Consistent marginals for the spin-(1, 3/2) Heisenberg bond-alternating chain with biquadratic exchange

Each cell n ∈ ℤ has spins aₙ and bₙ of lengths 1 and 3/2 (ħ = 1), and

H = Σₙ [aₙ·bₙ + 0.25 bₙ·aₙ₊₁ + 0.1 (aₙ·bₙ)² + 0.025 (bₙ·aₙ₊₁)²].

Bound the ground-state energy per cell, e, by requiring a cluster's density matrix to look translation invariant.

Gaps and percentages come from the printed, rounded numbers, unless stated otherwise.

On the consecutive sites b₁, a₂, b₂, a₃, b₃ (written b₁…b₃), sharing each term equally among its copies gives

K = (1/2) (a₂·b₂ + a₃·b₃) + (1/8) (b₁·a₂ + b₂·a₃) + (1/20) [(a₂·b₂)² + (a₃·b₃)²] + (1/80) [(b₁·a₂)² + (b₂·a₃)²],

whose translates add up to H. The lowest sectors of K begin at −1.843 for total spin ½ (15 multiplets), −1.946 for 3/2 (24) and −2.0247 for 5/2 (24). So e ≥ −2.0247 (bounds are verified and rounded outwards). Averaged over translations, the true state has the same reduced density matrix (marginal) on b₁a₂b₂ and b₂a₃b₃, and minimizing ⟨K⟩ under that condition raises the bound to −2.0101. To see what matters, each row below requires one more operator to have the same mean on all its copies in the cluster. Each was picked for its gain and simplicity, from up to 13 tried at that step.

operator | copies' means in the previous optimal density matrix | e ≥ | part of the full gain so far | lost if only this row is dropped (from unrounded values)
bₙ·bₙ₊₁ | 1.98, 1.68 | −2.0165 | 56% | 19%
bₙ·aₙ₊₁ | −1.26, −1.36 | −2.0155 | 63% | 41%
aₙ·bₙ | −2.328, −2.357 | −2.0113 | 92% | 32%
{bₙ·bₙ₊₁, bₙ₊₁·aₙ₊₁} (anticommutator) | −7.42, −7.53 | −2.0106 | 97% | 5%
(bₙ·bₙ₊₁)² | 4.434, 4.462 | −2.0104 | 98% | 1%

The multipliers of these conditions add terms that cancel between translates. Rounded, they give the certificate

K′ = 0.748 a₂·b₂ + 0.252 a₃·b₃ + 0.274 b₁·a₂ − 0.024 b₂·a₃ + 0.05 (a₂·b₂)² + 0.05 (a₃·b₃)² + 0.0125 (b₁·a₂)² + 0.0125 (b₂·a₃)² + 0.197 b₁·b₂ − 0.197 b₂·b₃ + 0.016 {b₁·b₂, b₂·a₂} − 0.016 {b₂·b₃, b₃·a₃} − 0.01 (b₁·b₂)² + 0.01 (b₂·b₃)².

The lowest sectors of K′ begin at −2.01345 for total spin 3/2, −2.011 for 5/2 and −2.009 for 7/2. So e ≥ −2.0135. The last row's −2.0104 uses the multipliers before rounding, and the full −2.0101 uses all the conditions, in separate certificates.

Matrix-product states of bond dimension χ give e ≤ −1.905 (χ = 2), −2.0000 (χ = 4), −2.00109 (χ = 8) and −2.0011 (χ = 16 to 32). The best product state found has −1.4063, so the correlation energy is about 0.5948. The table's three lower bounds impose no condition, equal means for the terms of H, and equal marginals. The gap from the third to −2.0011 is given relative to the correlation energy.

best cluster tried of each length | states | no condition | terms of H | marginals | gap | time
b₁a₂b₂ | 48 | −2.046 | −2.046 | −2.046 | 7.5% | 0.04 s
a₁…b₂ | 144 | −2.061 | −2.036 | −2.036 | 5.9% | 0.1 s
b₁…b₃ | 576 | −2.0247 | −2.022 | −2.0101 | 1.5% | 0.2 s
a₁…b₃ | 1728 | −2.036 | −2.0161 | −2.0084 | 1.2% | 0.4 s
b₁…b₄ | 6912 | −2.017 | −2.013 | −2.0031 | 0.34% | 5 s

Hence −2.0031 ≤ e ≤ −2.0011. The lower bound comes from the marginals on b₁…b₄, by a separate certificate that is not printed. On b₁…b₄, operators outside H close 83% of the gap left at −2.013.

uncertified mean | optimum on 5 spins | on 7 | trial state
aₙ·bₙ | −2.340 | −2.348 | −2.351
bₙ·aₙ₊₁ | −1.295 | −1.242 | −1.224
(aₙ·bₙ)² | 5.694 | 5.720 | 5.730
(bₙ·aₙ₊₁)² | 3.384 | 3.328 | 3.308
bₙ·bₙ₊₁ | 1.731 | 1.664 | 1.633
{bₙ·bₙ₊₁, bₙ₊₁·aₙ₊₁} | −7.512 | −7.225 | −7.092
(bₙ·bₙ₊₁)² | 4.464 | 4.427 | 4.408

With coefficient g on O = (bₙ·aₙ₊₁)², equal marginals within a₁…b₃ and freshly optimized trial states with χ ≤ 16 give:

g | e ≥ | e ≤ | product state | gap | ⟨O⟩ at the optimum | in the trial state
0.0125 | −2.0510 | −2.0428 | −1.4531 | 1.4% | 3.434 | 3.365
0.025 | −2.0084 | −2.0011 | −1.4063 | 1.2% | 3.371 | 3.308
0.0375 | −1.9667 | −1.9601 | −1.3594 | 1.1% | 3.310 | 3.251
0.05 | −1.9257 | −1.9198 | −1.3125 | 0.97% | 3.250 | 3.196
0.075 | −1.8459 | −1.8412 | −1.2188 | 0.76% | 3.136 | 3.091